Effective mass along ∇x from the ground state's density, in a body-centred cubic lattice with space group I4̄3m

In the infinite continuum, H = −∇² + (∇²√ρ)/√ρ has ground state √ρ, where

ρ = 1 − 0.3 C₁ + 0.4 C₂
C₁ = cos 2x + cos 2y + cos 2z
C₂ = sin 2x sin y sin z + cyclic

For small k along ∇x the lowest band is φ|k|². Bound φ = m/m*, which is also a mean-field condensate's superfluid fraction at this density. “+ cyclic” adds the two images, under x → y → z → x, of all the terms before it in its sum.

Bounds are rounded outwards (lower ones down, upper ones up). Percentages come from the printed numbers.

For periodic u, the state √ρ exp(iκ(x + u)) has energy κ²J, where J = ⟨ρ|∇(x + u)|²⟩ is a mean over the cell. The best u is exact to order κ², so φ = min J. Subdividing the cell proves 0.09 ≤ ρ ≤ 2.38, so φ ≥ 0.09. By Cauchy–Schwarz, any conserved current also gives a lower bound. A uniform one gives φ ≥ 1/⟨1/ρ⟩ ≥ 0.77, and straight streamlines (Leggett) the mean of each line's harmonic mean, φ ≥ 0.89. At fixed x, ρ averages to 1 − 0.3 cos 2x, so the best u(x) gives the harmonic mean of that, φ ≤ 0.954.

Any u has a residual r = ∇·ρ∇(x + u), and correcting it would lower J by exactly ⟨r (−∇·ρ∇)⁻¹ r⟩. Replacing ρ there by its extremes puts the minimum between J − R/0.09 and J − R/2.38, where R = ⟨r (−∇²)⁻¹ r⟩. These 26 waves are needed, with −∇²f = tf:

wave | t | mean square
f₁ = sin 2x | 4 | 1/2
f₂ = cos 2x sin y sin z | 6 | 1/8
f₃ = cos x sin 2y sin z + cos x sin y sin 2z | 6 | 1/4
f₄ = sin x cos y + sin x cos z | 2 | 1/2
f₅ = sin y sin z | 2 | 1/4
f₆ = sin 2x cos y cos z | 6 | 1/8
f₇ = sin x cos 2y cos z + sin x cos y cos 2z | 6 | 1/4
f₈ = sin 2x cos 2y + sin 2x cos 2z | 8 | 1/2
f₉ = sin 3x cos y + sin 3x cos z | 10 | 1/2
f₁₀ = sin x cos 3y + sin x cos 3z | 10 | 1/2
f₁₁ = cos 3x sin 2y sin z + cos 3x sin y sin 2z | 14 | 1/4
f₁₂ = sin 3x cos 2y cos z + sin 3x cos y cos 2z | 14 | 1/4
f₁₃ = cos 2x sin 3y sin z + cos 2x sin y sin 3z | 14 | 1/4
f₁₄ = sin 2x cos 3y cos z + sin 2x cos y cos 3z | 14 | 1/4
f₁₅ = cos x sin 3y sin 2z + cos x sin 2y sin 3z | 14 | 1/4
f₁₆ = sin x cos 3y cos 2z + sin x cos 2y cos 3z | 14 | 1/4
f₁₇ = sin 4x | 16 | 1/2
f₁₈ = cos 4x sin y sin z | 18 | 1/8
f₁₉ = sin 3x cos 3y + sin 3x cos 3z | 18 | 1/2
f₂₀ = cos x sin 4y sin z + cos x sin y sin 4z | 18 | 1/4
f₂₁ = sin 4x cos 2y + sin 4x cos 2z | 20 | 1/2
f₂₂ = sin 2x cos 4y + sin 2x cos 4z | 20 | 1/2
f₂₃ = sin 3x cos 3y cos 2z + sin 3x cos 2y cos 3z | 22 | 1/4
f₂₄ = sin 2x cos 3y cos 3z | 22 | 1/8
f₂₅ = sin 4x cos 2y cos 2z | 24 | 1/8
f₂₆ = sin 2x cos 4y cos 2z + sin 2x cos 2y cos 4z | 24 | 1/4

∇x·∇C₁ = −2 f₁ and ∇x·∇C₂ = 2 f₂ + f₃. So u = 0 has r = 0.6 f₁ + 0.8 f₂ + 0.4 f₃ and R = 0.6²×(1/2)/4 + 0.8²×(1/8)/6 + 0.4²×(1/4)/6 ≈ 0.06500, giving 0.277 ≤ φ ≤ 0.973, which gains nothing from below. Next vary u in f₁, f₂ and f₃.

−∇·(C₁∇f₁) = 4 f₈ + 4 f₁₇
−∇·(C₂∇f₁) = f₃ − 3 f₁₁ − 4 f₁₈
−∇·(C₁∇f₂) = −4 f₂ + f₅ + 4 f₁₃ + 5 f₁₈
−∇·(C₂∇f₂) = −(1/8) f₄ + (3/8) f₇ + (5/8) f₉ + (5/8) f₁₀ − (7/8) f₁₂ − (7/8) f₁₆ + f₁₇ − (9/8) f₁₉ − (5/4) f₂₁ + (11/8) f₂₃ + (3/2) f₂₅
−∇·(C₁∇f₃) = 4 f₁₁ + 4 f₁₅ + 5 f₂₀
−∇·(C₂∇f₃) = (1/2) f₁ + (1/8) f₄ + (3/4) f₆ − (3/8) f₇ − (1/2) f₈ + (5/8) f₉ − (5/8) f₁₀ − (7/8) f₁₂ − (7/4) f₁₄ + (7/8) f₁₆ − (9/8) f₁₉ − (5/4) f₂₂ + (11/8) f₂₃ + (11/4) f₂₄ + (3/2) f₂₆

With coefficients c₁, c₂ and c₃, J = 1 − 0.6 c₁ − 0.2 c₂ − 0.2 c₃ + 2 c₁² + 0.2 c₁c₃ + 0.9 c₂² + 1.5 c₃². Near its minimum, u = 0.15 f₁ + 0.11 f₂ + 0.06 f₃ has J ≈ 0.9391 and
r = −0.012 f₁ + 0.008 f₂ − 0.02 f₃ + 0.0025 f₄ + 0.033 f₅ − 0.018 f₆ − 0.0075 f₇ + 0.192 f₈ − 0.0425 f₉ − 0.0125 f₁₀ + 0.252 f₁₁ + 0.0595 f₁₂ + 0.132 f₁₃ + 0.042 f₁₄ + 0.072 f₁₅ + 0.0175 f₁₆ + 0.136 f₁₇ + 0.405 f₁₈ + 0.0765 f₁₉ + 0.09 f₂₀ + 0.055 f₂₁ + 0.03 f₂₂ − 0.0935 f₂₃ − 0.066 f₂₄ − 0.066 f₂₅ − 0.036 f₂₆.
Then R ≈ 0.00647 (its largest parts being 36% from f₈, 18% from f₁₈ and 18% from f₁₁), so 0.867 ≤ φ ≤ 0.937. The best u has the symmetry of ∇x·∇ρ, and all such waves up to a cutoff give:

symmetrized waves in u | J ≤ | φ ≥ | φ ≤ | width/(1 − φ) | time
7 with t ≤ 6 | 0.939 | 0.870 | 0.937 | 99% | 0.9 ms
20 with t ≤ 14 | 0.935 | 0.908 | 0.934 | 38% | 0.9 ms
47 with t ≤ 26 | 0.9324 | 0.9291 | 0.9323 | 4.7% | 6 ms
109 with t ≤ 50 | 0.93208 | 0.93157 | 0.93206 | 0.72% | 4 ms
242 with t ≤ 88 | 0.932013 | 0.931973 | 0.932012 | 0.057% | 10 ms
541 with t ≤ 152 | 0.9320069 | 0.9320043 | 0.9320068 | 0.0037% | 44 ms

So 1.0729535 ≤ m*/m ≤ 1.0729565. Second order in ρ − 1 gives 1 − 0.06500, which is provably too high, by about 4.4% of 1 − φ.

Changing the modulation gives:

ρ | second order | certified φ
1 − 0.15 C₁ + 0.2 C₂ | 0.9838 | [0.9838, 0.9839]
1 + 0.15 C₁ − 0.2 C₂ | 0.9838 | [0.9825, 0.9826]
1 + 0.4 C₂ | 0.9800 | [0.9787, 0.9788]
1 − 0.3 C₁ | 0.9550 | [0.9510, 0.9511]